Barta's bound for the Heisenberg model on a 13-site fragment of the honeycomb lattice

For 13 spins 1/2, H = Σ Sᵢ·Sⱼ over 13 bonds: 1–2, 1–3, 3–4, 4–5, 4–7, 5–8, 6–7, 7–9, 8–10, 9–10, 9–11, 11–12, 12–13. Bound the lowest energy E with total Sᶻ = 1/2, and the step from E to the lowest energy with Sᶻ = 3/2.

Bounds are rounded outwards (lower ones down, upper ones up) unless marked “about”. Errors and the step's range come from the printed bounds.

Rotating the sublattice {1,4,6,8,9,12} by π about z (Marshall) makes every exchange element −1/2, so E ≥ min Hψ/ψ for any ψ > 0 on the 1716 configurations with 6 spins down. By Lieb–Mattis the ground state has spin (7 − 6)/2 = 1/2, so E is its energy. If a counts antiparallel bonds, ψ = 1 has Hψ/ψ = 3.25 − a. As a is at most 13 and averages 13×2×6×7/(13×12) = 7, −9.75 ≤ E ≤ −3.750.

Take ψ = tᵃ with t = 1.39. Exchanging an antiparallel bond's spins adds −½t^(the change in a) to the diagonal energy. The worst configuration at each a:
a | configurations | down spins of the worst | Hψ/ψ
13 | 1 | {1,4,6,8,9,12} | −3.25 − ½(2t⁻¹ + 5t⁻² + 4t⁻³ + 2t⁻⁴) ≥ −6.276
12 | 6 | {2,3,5,7,10,12} | −2.75 − ½(1 + 3t⁻¹ + 5t⁻² + 2t⁻³ + t⁻⁴) ≥ −6.130
11 | 27 | {1,4,7,8,9,12} | −2.25 − ½(t² + 6t⁻¹ + 4t⁻²) ≥ −6.410
10 | 90 | {2,4,7,8,9,12} | −1.75 − ½(t² + 2t + 4t⁻¹ + 3t⁻²) ≥ −6.322
9 | 218 | {2,4,5,7,10,12} | −1.25 − ½(t³ + t + 4 + 2t⁻¹ + t⁻²) ≥ −6.267
8 | 329 | {2,4,5,7,9,12} | −0.75 − ½(t³ + 2t² + 2t + 2t⁻¹ + t⁻²) ≥ −6.394
7 | 374 | {1,3,6,8,10,12} | −0.25 − ½(2t³ + 2t² + t + 1 + t⁻¹) ≥ −6.423
6 | 319 | {2,4,5,7,9,11} | 0.25 − ½(2t³ + 3t² + t) ≥ −6.029
5 | 227 | {1,3,8,9,10,11} | 0.75 − ½(t⁴ + t³ + 2t² + t) ≥ −5.087
4 | 99 | {1,2,6,7,9,10} | 1.25 − ½(t⁴ + t³ + 2t²) ≥ −3.892
3 | 21 | {1,3,4,5,8,10} | 1.75 − ½(t⁴ + t³ + t) ≥ −2.155
2 | 5 | {1,2,3,4,6,7} | 2.25 − ½(t⁴ + t³) ≥ −0.960
So E ≥ −6.423. Raising t worsens the row a = 7, and lowering it a = 11. Numerically, those values of a hold 3.3% and 21% of the true state's weight.

For comparison, H is the sum of the stars of 1, 2 and 3 bonds around {1,4,6,8,9,12}, with the minima −(1 + 2)/4, −(2 + 2)/4 and −(3 + 2)/4, so E ≥ −0.75 − 3×1 − 2×1.25 = −6.25.

The eigenvector certifies −5.64212 ≤ E ≤ −5.64211. Barta's and Rayleigh's bounds, each optimized, with parameters counted after symmetry and errors relative to that upper end:
  tᵃ (1 parameter): −6.412 (14%) and −5.313 (5.8%)
  a factor per bond and site (14 parameters): −6.016 (6.6%) and −5.491 (2.7%)
  + pairs at distance 2 (23 parameters, 0.3 s): −5.935 (5.2%) and −5.580 (1.1%)
  + all pairs (42 parameters, 0.4 s): −5.804 (2.9%) and −5.620 (0.39%)
Rayleigh's best t is about 1.657, and at its unrounded value Barta's bound is about −9.2.

With 5 spins down, such functions give [−5.337, −5.1904]. So by them alone the step lies between −5.337 + 5.62 = 0.283 and −5.1904 + 5.804 = 0.6136. That sector's eigenvector certifies [−5.19720, −5.19719], and the two eigenvectors narrow the difference to [0.44491, 0.44493].